Order of two Bloch levels at Γ in an orthorhombic lattice with space group Pma2

A particle in the infinite continuum has H = −∇² + V, with

V = 0.2 C₁ + 0.1 C₂ + 0.3 C₃ − 0.2 C₄
C₁ = cos y
C₂ = sin z
C₃ = sin x sin y
C₄ = cos y cos z

The coordinates are the phases bᵢ·r of the cell's reciprocal basis, so ∇² = ∂x² + 0.75∂y² + 1.25∂z², with energies in units of ħ²b₁²/2m. Reciprocal vectors G = (h, j, l) have integer entries, and |G|² = h² + 0.75j² + 1.25l².

At Bloch vector k = (0, 0, 0), sector A is even under (x, y, z) → (−x + π, y, z) and (x + π, −y, z). Sector B is even under (−x + π, y, z), and odd under (−x, −y, z). Bound their lowest levels, E_A and E_B, and Δ = E_B − E_A.

Bounds are rounded outwards (lower ones down, upper ones up). Percentages, and bounds on Δ for this V, come from the printed numbers.

Term by term V ≥ −(0.2×1 + 0.1×1 + 0.3×1 + 0.2×1) = −0.8, and subdividing the cell proves V ≥ v = −0.53.

Sector A has symmetrized waves of kinetic energy 0, 0.75, 1.25, …, of which ten are needed.

function | kinetic energy t | mean square
f₁ = 1 | 0 | 1
f₂ = cos y | 0.75 | 1/2
f₃ = cos z | 1.25 | 1/2
f₄ = sin z | 1.25 | 1/2
f₅ = sin x sin y | 1.75 | 1/4
f₆ = cos y cos z | 2 | 1/4
f₇ = cos y sin z | 2 | 1/4
f₈ = cos 2y | 3 | 1/2
f₉ = sin x sin 2y | 4 | 1/4
f₁₀ = cos 2y cos z | 4.25 | 1/4

C₁f₁ = f₂
C₂f₁ = f₄
C₃f₁ = f₅
C₄f₁ = f₆
Vf₁ = 0.2 f₂ + 0.1 f₄ + 0.3 f₅ − 0.2 f₆
C₁f₂ = (1/2) f₁ + (1/2) f₈
C₂f₂ = f₇
C₃f₂ = (1/2) f₉
C₄f₂ = (1/2) f₃ + (1/2) f₁₀
Vf₂ = 0.1 f₁ − 0.1 f₃ + 0.1 f₇ + 0.1 f₈ + 0.15 f₉ − 0.1 f₁₀

So f₁ has energy θ = 0, and squared couplings (after normalization) w₂ = 0.2²/2 = 0.02, w₄ = 0.1²/2 = 0.005, w₅ = 0.3²/4 = 0.0225 and w₆ = 0.2²/4 = 0.01. Orthogonal to f₁ and f₂, H ≥ t + v ≥ 1.25 − 0.53 = 0.72. So E = −0.0563 is a lower bound if the Schur complement of H − E on f₁ and f₂ is nonnegative. Each other function lowers that by at most the product of its couplings over t + v − E, which leaves [[a, b], [b, c]], with
a = 0.0563 − 0.005/0.7763 − 0.0225/1.2763 − 0.01/1.5263 ≥ 0.02567
c = 0.40315 − 0.005/0.7763 − 0.0025/1.5263 − 0.005/2.5263 − 0.005625/3.5263 − 0.0025/3.7763 ≥ 0.39083
b = 0.1
As a > 0 and ac ≥ b², E_A ≥ −0.0563. From above, f₁ + u f₂ has energy (0.2 u + 0.375 u²)/(1 + 0.5 u²), and u = −0.26 gives E_A ≤ −0.0257.

Sector B starts at t = 0.75, 1, 1.75, …, of which ten are needed.

function | t | mean square
g₁ = sin y | 0.75 | 1/2
g₂ = sin x | 1 | 1/2
g₃ = sin x cos y | 1.75 | 1/4
g₄ = sin y sin z | 2 | 1/4
g₅ = sin x sin z | 2.25 | 1/4
g₆ = sin x cos y cos z | 3 | 1/8
g₇ = sin 2y | 3 | 1/2
g₈ = sin x cos 2y | 4 | 1/4
g₉ = sin 2y cos z | 4.25 | 1/4
g₁₀ = cos 2x sin y | 4.75 | 1/4

C₁g₁ = (1/2) g₇
C₂g₁ = g₄
C₃g₁ = (1/2) g₂ − (1/2) g₈
C₄g₁ = (1/2) g₉
Vg₁ = 0.15 g₂ + 0.1 g₄ + 0.1 g₇ − 0.15 g₈ − 0.1 g₉
C₁g₂ = g₃
C₂g₂ = g₅
C₃g₂ = (1/2) g₁ − (1/2) g₁₀
C₄g₂ = g₆
Vg₂ = 0.15 g₁ + 0.2 g₃ + 0.1 g₅ − 0.2 g₆ − 0.15 g₁₀

Here θ = 0.75, and w₂ = 0.15² = 0.0225, w₄ = 0.1²/2 = 0.005, w₇ = 0.1² = 0.01, w₈ = 0.15²/2 = 0.01125 and w₉ = 0.1²/2 = 0.005. Keeping g₁ and g₂, with E = 0.656 below 1.75 − 0.53:
a = 0.094 − 0.005/0.814 − 0.01/1.814 − 0.01125/2.814 − 0.005/3.064 ≥ 0.0767
c = 0.344 − 0.02/0.564 − 0.005/1.064 − 0.01/1.814 − 0.01125/3.564 ≥ 0.2951
b = 0.15
As a > 0 and ac ≥ b², E_B ≥ 0.656. From above, g₁ + u g₂ has energy (0.75 + 0.3 u + u²)/(1 + u²), and u = −0.47 gives E_B ≤ 0.680.

So far 0.6817 ≤ Δ ≤ 0.7363, which already puts A lower. Now let P project on a sector's n functions of least kinetic energy, listed above or not. Ritz's upper bound ignores the rest. Schur's lower bound keeps the couplings to them, but lowers V to −0.53 among them. Aronszajn's lowers W = V + 0.53 ≥ 0 to WP(PWP)⁻¹PW, and also bounds the second level, which Temple's inequality needs.

sector | n | Ritz (upper) | Schur | Aronszajn | Temple | (upper − best lower)/splitting | time
A | 1 | 0.000 | −0.094 | −0.082 | −0.190 | 12% | 4 ms
A | 4 | −0.029 | −0.055 | −0.053 | −0.073 | 3.4% | 4 ms
A | 10 | −0.04715 | −0.04751 | −0.04750 | −0.04883 | 0.049% | 4 ms
A | 23 | −0.0474577 | −0.0474650 | −0.0474650 | −0.0475193 | 0.0010% | 5 ms
B | 1 | 0.75 | 0.40 | 0.43 | −0.27 | 45% | 4 ms
B | 3 | 0.677 | 0.659 | 0.660 | 0.590 | 2.4% | 4 ms
B | 7 | 0.673 | 0.661 | 0.661 | 0.601 | 1.7% | 5 ms
B | 16 | 0.663351 | 0.663322 | 0.663323 | 0.662885 | 0.0039% | 5 ms
B | 38 | 0.66332516 | 0.66332461 | 0.66332461 | 0.66331055 | 7.7×10⁻⁵% | 7 ms

Hence 0.71078231 ≤ Δ ≤ 0.71079016, and A is lower. Among all the levels at this k (uncertified), E_A is band 1 and E_B is band 2.

First-order perturbation theory gives Δ = 0.75. Second order gives 0 − 0.02/0.75 − 0.005/1.25 − 0.0225/1.75 − 0.01/2 ≈ −0.0485 for A, which is provably too low, by about 0.15% of |Δ|. For B it gives 0.75 − 0.0225/0.25 − 0.005/1.25 − 0.01/2.25 − 0.01125/3.25 − 0.005/3.5 ≈ 0.6467, which is provably too low, by about 2.3% of |Δ|.

By Hellmann–Feynman, ⟨C⟩ is a level's slope in that term's amplitude. Every term has mean 0 in f₁ and g₁. The means in the converged states are uncertified, and the last column is proved.

term | mean in state A | in state B | Δ without the term
C₁ | −0.25 | −0.07 | [0.692, 0.693]
C₂ | −0.08 | −0.08 | [0.710, 0.711]
C₃ | −0.08 | −0.42 | [0.775, 0.776]
C₄ | 0.05 | 0.02 | [0.707, 0.708]